Stretching zero-point energy of FAsCl

Consider the 2 bonds of FAsCl, leaving out all other motion: 1 is As–F (1.752 Å, a = 1.83 Å⁻¹); 2 is As–Cl (2.176 Å, a = 1.48 Å⁻¹). With Δrᵢ a bond's extension and aᵢ its Morse parameter, let xᵢ = aᵢΔrᵢ ∈ ℝ, pᵢ = −i∂/∂xᵢ and yᵢ = 1 − exp(−xᵢ). Wilson's kinetic matrix and B3LYP/def2-TZVPP force constants, rounded and without couplings under 0.4%, give symmetric matrices g and f. In cm⁻¹, H = p·gp + y·fy, with

p·gp = 3.73p₁² + 1.55p₂² − 0.19p₁p₂,
y·fy = 29900y₁² + 26800y₂² + 5000y₁y₂.

Bound its lowest eigenvalue E. All claims are about this model, not about experiment.

Bounds, including any figure marked "at least" or "at most", are rounded outwards (lower ones down, upper ones up); within lower bounds, ε and d·η/2 are rounded up, and the bonds' energies down, while the full N is shrunk slightly. The percentages below come from the printed numbers.

Uncoupled, each bond would be a Morse oscillator with energy √(gᵢᵢfᵢᵢ) − gᵢᵢ/4, in all 333.0241 + 203.4261 = 536.4502. Since |2gᵢⱼpᵢpⱼ| ≤ ε(gᵢᵢpᵢ² + gⱼⱼpⱼ²) for ε = |gᵢⱼ|/√(gᵢᵢgⱼⱼ), and likewise for f, paying for the cross terms leaves the shares (0.96, 0.96) of the gᵢᵢ and (0.911, 0.911) of the fᵢᵢ. So E ≥ 311.41 + 190.23 = 501.64, and with one quantum in bond 2 the next level is at least 879.86.

Completing a square with any vector field F(x) gives p·gp ≥ div F − F·g⁻¹F. Take F = N(y − η) for a matrix N with diagonal d, so that div F = Σdᵢ(1 − yᵢ), and put η = f⁻¹d/2. What remains is a quadratic form, and

E ≥ tr N − d·η/2 whenever f − Nᵀg⁻¹N ⪰ 0.

For N = diag(326.9, 197) that matrix has the pivots 1210, 2.23, and E ≥ 523.9 − 1.17. The choice N = √(gf) makes the matrix vanish. Its trace is half the sum of the harmonic frequencies 406.0, 667.5, which before their rounding is at least 536.7345. It has d = (333.56, 203.17) and η = (0.00530, 0.00330), whose unrounded values give d·η/2 ≤ 1.2192. A rounded version that passes the test exactly is N = [333.55, 12.63; 1.93, 203.16], which gives 535.490.

From above, take the product of exp(−bᵢ(1 − mᵢ)xᵢ + bᵢyᵢ), with b = (89.53, 131.5) and means ⟨y⟩ = m = (0.00531, 0.00331). Its energy is 267.66 (kinetic) + 267.66 (variances) + 1.22 (m·fm). Ritz's method multiplies it by polynomials in y. Each distance below is to the best opposite bound, 535.517051 or 535.517053, relative to the anharmonic correction 1.2192.

method | bound | distance | time
N diagonal | ≥ 522.73 | 1050% | 30 ms
N full (4 entries) | ≥ 535.5153 | 0.14% | 2 ms
degree 0 (1 function) | ≤ 536.6 | 89% | 10 ms
degree 2 (6 functions) | ≤ 535.5229 | 0.48% | 20 ms
degree 4 (15 functions) | ≤ 535.517088 | 0.0030% | 20 ms
degree 6 (28 functions) | ≤ 535.517053 | 0.00016% | 20 ms

Temple's inequality, with the variance 0.0004141 at degree 6 and the next level's bound 879.86, gives E ≥ 535.517051. That beats the full N. So 535.517051 ≤ E ≤ 535.517053 for FAsCl, and the uncoupled value is too high by at least 0.93.

Relative to the diagonal, bonds 1 and 2 are coupled by −0.040 in g and 0.088 in f, and their y's have correlation −0.062 in the Ritz state. Ignoring it costs at most 13 from below (N diagonal) and at most 1.1 from above (a product).

Gaps and ratios use the printed bounds unless stated. Intermediate decimals and uncertified values are each rounded from full precision. The final lower bound is from Temple's inequality. The rounded N that is printed proves less.